Is (π⁺, π⁺, p̄) bound?

With rounded mass ratios and Coulomb forces alone, (π⁺, π⁺, p̄) has masses 1, 1 and 6.7 and charges 1, 1 and −1. In the 3D continuum (ħ = 1),
H = p₁²/2 + p₂²/2 + 5p₃²/67 + 1/r₁₂ − 1/r₁₃ − 1/r₂₃.
E is the bottom of the spectrum at zero total momentum, with no exchange symmetry imposed.

Final and intermediate bounds are rounded outwards (lower ones down, upper ones up), with their coefficients rounded in the safe direction and the limit on ε down. Percentages come from the printed numbers.

1. The threshold. The atom 13 has reduced mass 67/77 and energy −67/154, so binding means E < −67/154 ≈ −0.43506.

2. One exponential. Any state's mean energy bounds E from above. Put r₁₂ = x + y, r₁₃ = x + z, r₂₃ = y + z, with volume r₁₂r₁₃r₂₃ dx dy dz. For the weight exp(−αx − βy − γz), let Π = αβγ. In units of 1/Π³, the overlap (the integral of 1) is 2(α + β + γ)(αβ + αγ + βγ) − 4Π, and the integral of 1/r₁₂ is 2α²β² + (α + β + γ)Π. By parts, ψ = e^(−F) has ⟨p²⟩ = ⟨∇²F⟩/2. Between two exponentials with exponents a, b and a′, b′ at a particle, its p² gives (a + b)(a′ + b′) − (ab′ + a′b)(1 − cos θ), with θ the angle there, and the integral of 1 − cos θ₁ is 4α²(β + γ). Take ψ = exp(r₁₂/2 − 2r₁₃ − 2r₂₃).
ψ² has (α, β, γ) = (3, 3, 8), Π = 72 and overlap 2·14·57 − 4·72 = 1308. 1/r₁₂ gives 2·9² + 1008 = 1170, 1/r₁₃ gives 2·24² + 1008 = 2160 and 1/r₂₃ gives 2·24² + 1008 = 2160.
Then p₁² gives −(1/2)·1170 + 2·2160 = 3735, p₂² gives −(1/2)·1170 + 2·2160 = 3735 and p₃² gives 2·2160 + 2·2160 = 8640. The kinetic energy is (1/2)·3735 + (1/2)·3735 + (5/67)·8640 = 293445/67 and the net attraction is −1170 + 2160 + 2160 = 3150.
Multiplying the exponents by λ gives ⟨H⟩ ≤ 3.34846λ² − 2.40825λ. At λ ≈ 0.3596, E ≤ −2.40825²/(4·3.34846) ≤ −0.43301. That is 0.47% above −67/154.

3. Two exponentials. Take ψ = φ + χ, with φ = exp(r₁₂ − 9r₁₃ − 4r₂₃) and χ = exp(r₁₂ − 4r₁₃ − 9r₂₃).
φ² has (α, β, γ) = (16, 6, 26), Π = 2496 and overlap 2·48·668 − 4·2496 = 54144. 1/r₁₂ gives 2·96² + 119808 = 138240, 1/r₁₃ gives 2·416² + 119808 = 465920 and 1/r₂₃ gives 2·156² + 119808 = 168480.
Then p₁² gives −138240 + 9·465920 = 4055040, p₂² gives −138240 + 4·168480 = 535680 and p₃² gives 9·465920 + 4·168480 = 4867200. The kinetic energy is (1/2)·4055040 + (1/2)·535680 + (5/67)·4867200 = 178125120/67 and the net attraction is −138240 + 465920 + 168480 = 496160.
φχ has (α, β, γ) = (11, 11, 26), Π = 3146 and overlap 2·48·693 − 4·3146 = 53944. 1/r₁₂ gives 2·121² + 151008 = 180290, 1/r₁₃ gives 2·286² + 151008 = 314600 and 1/r₂₃ gives 2·286² + 151008 = 314600. The three 1 − cos θ give 17908, 17908 and 59488.
Then p₁² gives 24·53944 + 13·17908 = 1527460, p₂² gives 24·53944 + 13·17908 = 1527460 and p₃² gives 169·53944 − 97·59488 = 3346200. The kinetic energy is (1/2)·1527460 + (1/2)·1527460 + (5/67)·3346200 = 119070820/67 and the net attraction is −180290 + 314600 + 314600 = 448910.
χ² mirrors φ², so φχ counts with the relative weight (96/121)³ ≈ 0.4994104. The sums are about 81084.19 for the norm, 3546124 for the kinetic energy and 720350.3 for the attraction.
Multiplying the exponents by λ gives ⟨H⟩ ≤ 43.7339λ² − 8.88397λ. At λ ≈ 0.1016, E ≤ −8.88397²/(4·43.7339) ≤ −0.45116.

4. Bazley's lower bound. Dropping 5p₃²/67 leaves the masses 1 and 1 around a fixed centre. Without 1/r₁₂ the ground state is exp(−r₁₃ − r₂₃), at −1/2 − 1/2 = −1, and the next level is 3/8 higher. The bare ground state has ⟨r₁₂⟩ = 35/16, so by Cauchy–Schwarz 1/r₁₂ is at least 1/(35/16) times its projector. That lifts this one state and leaves the next level where it is.
E ≥ −1 + min(1/(35/16), 3/8) = −0.625.

Result: −0.625 ≤ E ≤ −0.45116. The system is bound by at least 0.45116 − 67/154 ≥ 0.01609, or about 3.7% of the atom's binding energy, which step 2's state missed. A large basis gives −0.45632 (uncertified), so the proof finds about 76% of the binding.
Step 3's state has ⟨1/r₁₂⟩ ≤ 0.287, ⟨1/r₁₃⟩ ≈ 0.594 and ⟨1/r₂₃⟩ ≈ 0.594. So it stays below −67/154 while the coefficient of 1/r₁₂ is under 1 + 0.01609/0.287 ≥ 1.056. Its symmetry also makes ⟨H⟩ the same for the inverse masses 1 ± ε, whose threshold is −(1/2)/(77/67 − ε). Since 77/67 − (1/2)/0.45116 > 0.040, those bind for all ε ≤ 0.040.